Moment hierarchy for the spin-1/2 Heisenberg model on a 1/4-depleted square lattice, J = (−0.5, 1)

Spins 1/2 sit on an infinite square lattice with 1/4 of its sites removed. Its 2D cell has three sites (A1, A2, B), and A2(1,0) is A2 shifted by (1,0) cells. Each cell's four bonds form two symmetry classes:
class 1, J₁ = −0.5: A1–A2, A1–A2(1,0) (making chains)
class 2, J₂ = 1: A1–B(0,−1), A2–B (making three-site paths)
H = Σ J Sᵢ·Sⱼ counts each bond once, with ħ = 1. Bound the ground-state energy per site, e.

Bounds and proved ranges are rounded outwards (lower ends down, upper ends up), and a tiny safety margin can shift even round values. Gaps and percentages come from the printed numbers.

Let c₁, c₂ be the means of ⟨S·S⟩ over each class. Then e = −(1/3)c₁ + (2/3)c₂. Squares give a first bound. Their four-spin terms cancel by S×S = iS, and an unbonded pair is given its extreme S·S.
Let S be B's spin, and L₂ the sum over A1(0,1), A2. For U = −2S − 0.5 L₂ + iS×L₂ and V = 1 + S·L₂,
  0 ≤ U†·U + V² = 4 + 6S·L₂ + L₂².
On average S·L₂ = 2c₂ and L₂² ≤ 2, so 12c₂ ≥ −6.
Multiplying by 1/18 gives e ≥ −0.33334 + R, with the remainder R = −0.33334 c₁ (rounded away from zero). Since c₁ ≤ 1/4, R ≥ −0.08334. So e ≥ −0.4167.

Any state bounds e from above. These repeat a unit along the given cell vectors, perhaps with commuting or disjoint gates on top, so that interval arithmetic can evaluate them on the infinite lattice.
optimized unit | repeated by | e ≤
three unentangled spins | (1,0) (0,1) | −0.25 + 10⁻⁶
three spins with 4 commuting gates exp(−iθSᶻSᶻ), one a bond, in local axes | (1,0) (0,1) | −0.3666
one 12-site cluster | (2,2) (1,−1) | −0.3783
one 12-site cluster joined by two 4-site gates | (2,0) (0,2) | −0.3793

The matrix ⟨P†Q⟩ over any list of operators is positive semidefinite in every state. A ground state averaged over symmetries keeps its energy, so entries can be equated under translations and 4 point operations, and many vanish or coincide by spin symmetries and time reversal. Optimizing over the remaining entries, or moments, is a semidefinite program, whose dual certificate is verified in interval arithmetic. Lists are centred on A1 and B, with 1 included, and reach is the sum of an operator's sites' distances from the centre, in bonds. For example, with A1, A2, B(0,−1) as sites 0 to 2, the matrix's real part, summed over components, includes
P \ Q | S₀ | S₁ | S₂ | iS₀×S₁ | iS₀×S₂
S₀ | 3/4 | c₁ | c₂ | −c₁ | −c₂
S₁ | c₁ | 3/4 | ⟨S₁·S₂⟩ | c₁ | 0
S₂ | c₂ | ⟨S₁·S₂⟩ | 3/4 | 0 | c₂
iS₀×S₁ | −c₁ | c₁ | 0 | 3/8 − (1/2)c₁ | (1/2)⟨S₁·S₂⟩
iS₀×S₂ | −c₂ | 0 | c₂ | (1/2)⟨S₁·S₂⟩ | 3/8 − (1/2)c₂

rung | operators added (how many at each centre) | moments | e ≥ | relative gap to −0.3793 | uncertified c₁, c₂ | seconds
1 | Sᵢ to reach 1 (4+3) | 5 | −0.7501 | 98% | 0.75, −0.75 | <0.1
2 | Sᵢ to reach 7 (76+73) | 153 | −0.7501 | 98% | 0.75, −0.75 | 0.1
3 | Sᵢ·Sⱼ on bonds to reach 7 (30+26) | 217 | −0.4671 | 23% | 0.25, −0.58 | 0.2
4 | Sᵢ×Sⱼ on bonds to reach 9 (45+42) | 423 | −0.3970 | 4.7% | 0.20, −0.50 | 0.5
5 | rank-2 SᵢSⱼ on bonds to reach 7 (30+26) | 423 | −0.3970 | 4.7% | 0.20, −0.50 | 0.6
6 | products of spins two steps apart to reach 4 (54+45) | 920 | −0.3914 | 3.2% | 0.19, −0.49 | 2
7 | three-spin products to reach 3 (32+20) | 1341 | −0.3827 | 0.90% | 0.17, −0.49 | 3
8 | Sᵢ·Sⱼ on bonds to reach 13 (89+82); Sᵢ×Sⱼ on bonds to reach 15 (114+114); rank-2 SᵢSⱼ on bonds to reach 13 (89+82); products of spins two steps apart to reach 10 (276+279); three-spin products to reach 6 (72+60) | 4493 | −0.3825 | 0.84% | 0.17, −0.49 | 63
Rank 2 is the symmetric traceless part of the tensor product, and pairs two steps apart get all three products. Three-spin products live on connected triples, as Sᵢ(Sⱼ·Sₖ) and Sᵢ·(Sⱼ×Sₖ). The levels of a two-arm star require 2c₂ ≥ −1, but rungs 1, 2 and 3 have −1.50, −1.50 and −1.16. Rung 4 has −1.00.

Starting from rung 7's −0.3827, each group of operators is either dropped or extended by one shell, and the extensions' gains were used to choose rung 8:
operators | e ≥ if dropped | next reach (how many) | moments | e ≥ if extended
Sᵢ | −0.3841 | 8 (97+95) | 1506 | −0.3827
Sᵢ·Sⱼ on bonds | −0.3829 | 9 (45+42) | 1420 | −0.3827
Sᵢ×Sⱼ on bonds | −0.3849 | 11 (64+64) | 1530 | −0.3827
rank-2 SᵢSⱼ on bonds | −0.3827 | 9 (45+42) | 1420 | −0.3827
products of spins two steps apart | −0.3833 | 6 (114+99) | 1709 | −0.3826
three-spin products | −0.3914 | 5 (40+28) | 1451 | −0.3827
Dropping three-spin products costs most, 0.0087 or 256% of that rung's gap. Adding Sᵢ·Sⱼ on bonds gained 0.283 at first, but only 0.0002 of that is lost by dropping them now.

Rung 8 raises the −0.4167 worked out above to −0.3825, with a separate certificate that isn't printed. So −0.3825 ≤ e ≤ −0.3793, which is 0.1293 to 0.1325 below the unentangled state's −0.25. Quantum Monte Carlo on 864 sites at temperature 1/40 gives an uncertified −0.3805 ± 0.0001, 63% of the way from the lower bound to the upper. Minimizing and maximizing a mean under rung 7 and e ≤ −0.3793 bounds it too.
symmetry-averaged mean | rung 8, uncertified | best trial state | proved range
c₁ | 0.171 | 0.161 | 0.142 to 0.199
c₂ | −0.488 | −0.489 | −0.498 to −0.469
S·S on A1–B (2 steps) | −0.136 | not run | −0.184 to −0.089
S·S on A1–A1(1,0) (2 steps) | 0.159 | not run | 0.076 to 0.198
S·S on A1–A1(0,1) (3 steps) | 0.162 | not run | 0.108 to 0.194
S·S on A1–B(1,−1) (3 steps) | −0.103 | not run | −0.176 to −0.018
S·S on A1–A2(1,1) (4 steps) | 0.190 | not run | not run

At other values of J₁, rung 7 and a state with commuting gates, its repeating unit and angles chosen afresh for each row, give these bounds, beside the rung's uncertified means:
J₁ | e ≥ | e ≤ | relative gap | c₁ | c₂ | S·S on A1–B
−1.1 | −0.4591 | −0.4374 | 5.0% | 0.20 | −0.46 | −0.20
−0.9 | −0.4322 | −0.4124 | 4.8% | 0.20 | −0.47 | −0.18
−0.7 | −0.4067 | −0.3888 | 4.6% | 0.19 | −0.48 | −0.16
−0.3 | −0.3609 | −0.3462 | 4.2% | 0.15 | −0.49 | −0.11
−0.1 | −0.3417 | −0.3276 | 4.3% | 0.13 | −0.50 | −0.08
0.3 | −0.3804 | −0.3517 | 8.2% | −0.26 | −0.49 | 0.14